The scattering length of the finite-range potential 1 + 4r⁴ in the s wave, bounded by its Born series

In the continuum in three dimensions, H = −∇² + g v(r) (ħ = 1, mass ½), with v(r) = 1 + 4r⁴ for r < 1 and v = 0 beyond. At zero energy and ℓ = 0 the radial function R approaches 1 − a/r. How tightly do N Born terms confine a at g = 1.5 and g = −0.91, and what changes with ℓ = 1?

Bounds are rounded outwards (lower ones down, upper ones up), as is the limit on the eigenvalues x, but coefficients in formulas go to the nearest. Percentages, except shares of μ, come from the printed numbers.

Expand R = Σ(−g)ⁿfₙ from the free solution f₀ = 1. Later orders are bounded and solve −fₙ₊₁″ − 2fₙ₊₁′/r = v fₙ with fₙ₊₁′(1) = −fₙ₊₁(1). Then a = m₀g − m₁g² + m₂g³ − …, with mₙ = fₙ₊₁(1).

v f₀ = 1 + 4r⁴
f₁ = 7/6 − r²/6 − 2r⁶/21
m₀ = 19/21 ≈ 0.9047619
v f₁ = 7/6 − r²/6 + 14r⁴/3 − 16r⁶/21 − 8r¹⁰/21
f₂ = 601/504 − 7r²/36 + r⁴/120 − r⁶/9 + 2r⁸/189 + 2r¹²/819
m₁ = 1594/1755 ≈ 0.9082621
v f₂ = 601/504 − 7r²/36 + 12041r⁴/2520 − 8r⁶/9 + 83r⁸/1890 − 4r¹⁰/9 + 110r¹²/2457 + 8r¹⁶/819
f₃ = 24848401/20638800 − 601r²/3024 + 7r⁴/720 − 12041r⁶/105840 + r⁸/81 − 83r¹⁰/207900 + r¹²/351 − 11r¹⁴/51597 − 4r¹⁸/140049
m₂ = 49375223/53918865 ≈ 0.9157319
m₃ ≈ 0.9235221, m₄ ≈ 0.9313972, m₅ ≈ 0.9393408

These are moments of a positive measure μ on the eigenvalues x of the Birman–Schwinger kernel K = √v (−∇²)⁻¹ √v, and a = ∫ g dμ/(1 + gx). Here Tr K = 7/6 ≈ 1.1667 and Tr K² = 43/42 ≈ 1.0238, which exceeds each x², so 0 < x < 1/0.98. For g > −0.98, Jensen's inequality for dμ shows that (19g/21)/(1 + 11158g/11115) is below a for repulsion and above it for attraction. For x dμ it gives a ≤ 19g/21 − (1594g²/1755)/(1 + 1.00822g). For (1 − 0.98x)dμ, whose mean is (m₁ − 0.98m₂)/(m₀ − 0.98m₁) ≈ 0.739506, it gives a ≥ 0.0532723g/(1 + 0.739506g) + 0.851490g/(1 + 50g/49). With m₀m₂ − m₁² ≈ 0.0035793, m₀m₃ − m₁m₂ ≈ 0.0038431 and m₁m₃ − m₂² ≈ 0.00023527, the two-point Gauss rule sharpens the first formula to (19g/21 + 0.0631828g²)/(1 + 1.07370g + 0.0657313g²). Decimals are shown rounded, while these formulas, the Born sums and the bounds use unrounded ones. The tables use such rules for N moments, fixing nodes at the ends of the range as needed (Radau, Lobatto), and gaps are relative to a as found by direct integration.

At g = 1.5 the series diverges, its radius being below m₀/m₁ ≈ 0.9961:
N | Born sum | lower | upper | gap
1 | 1.357 | 0.5362 | 1.358 | 151%
2 | −0.6864 | 0.5415 | 0.5496 | 1.5%
3 | 2.404 | 0.54259 | 0.54373 | 0.21%
4 | −2.271 | 0.5435315 | 0.54364 | 0.020%
Direct integration (uncertified) gives 0.5435332, so the upper bound has 98% of the slack at N = 4. The hard sphere's a ≤ 1 beats the upper bound up to N = 1.

At g = −0.91 the sector has no bound state, since 0.91 < 0.98:
N | Born sum | lower | upper | gap
1 | −0.8233 | −11.53 | −0.82 | 107%
2 | −1.575 | −11.36 | −9.52 | 18%
3 | −2.266 | −11.00 | −9.938 | 11%
4 | −2.899 | −10.23 | −9.96614 | 2.6%
5 | −3.480 | −9.9687 | −9.9663263 | 0.024%
6 | −4.013 | −9.966377 | −9.966330048 | 0.00047%
Direct integration (uncertified) gives −9.966330064, so the four-term sum misses by 71% and the Gauss rule by 0.0019%.

With ℓ = 1, R approaches r − a/r², R/r = Σ(−g)ⁿfₙ, f₀ = 1 and −fₙ₊₁″ − 4fₙ₊₁′/r = v fₙ with fₙ₊₁′(1) = −3fₙ₊₁(1):
v f₀ = 1 + 4r⁴
f₁ = 7/18 − r²/10 − 2r⁶/27
m₀ = 29/135 ≈ 0.2148148
v f₁ = 7/18 − r²/10 + 14r⁴/9 − 64r⁶/135 − 8r¹⁰/27
f₂ = 1117/9720 − 7r²/180 + r⁴/280 − 7r⁶/243 + 8r⁸/1485 + 2r¹²/1215
m₁ = 1082/18711 ≈ 0.05782695
v f₂ = 1117/9720 − 7r²/180 + 31519r⁴/68040 − 224r⁶/1215 + 409r⁸/20790 − 28r¹⁰/243 + 62r¹²/2673 + 8r¹⁶/1215
f₃ = 6485791/202078800 − 1117r²/97200 + r⁴/720 − 31519r⁶/3674160 + 28r⁸/13365 − 409r¹⁰/2702700 + 7r¹²/10935 − 31r¹⁴/318087 − 4r¹⁸/229635
m₂ ≈ 0.01588288
m₃ ≈ 0.004374560
Now Tr K = 7/18 ≈ 0.38889 and Tr K² = 191/2430 ≈ 0.078601, so 0 < x < 1/3.5. For g > −3.5, 0.0335991g/(1 + 0.180095g) + 0.181216g/(1 + 2g/7) ≤ a ≤ 29g/135 − (1082g²/18711)/(1 + 0.274662g). At g = 1.5 that is 0.229956 ≤ a ≤ 0.230076, around the integrated 0.23004652, a gap of 0.052% instead of 0.21%. The Gauss rule (29g/135 + 0.00941730g²)/(1 + 0.313034g + 0.0103293g²) gives a ≥ 0.23004631. Numerically, the largest x is 1/3.629 instead of 1/0.9915, and its share of μ 97% instead of 99.5%.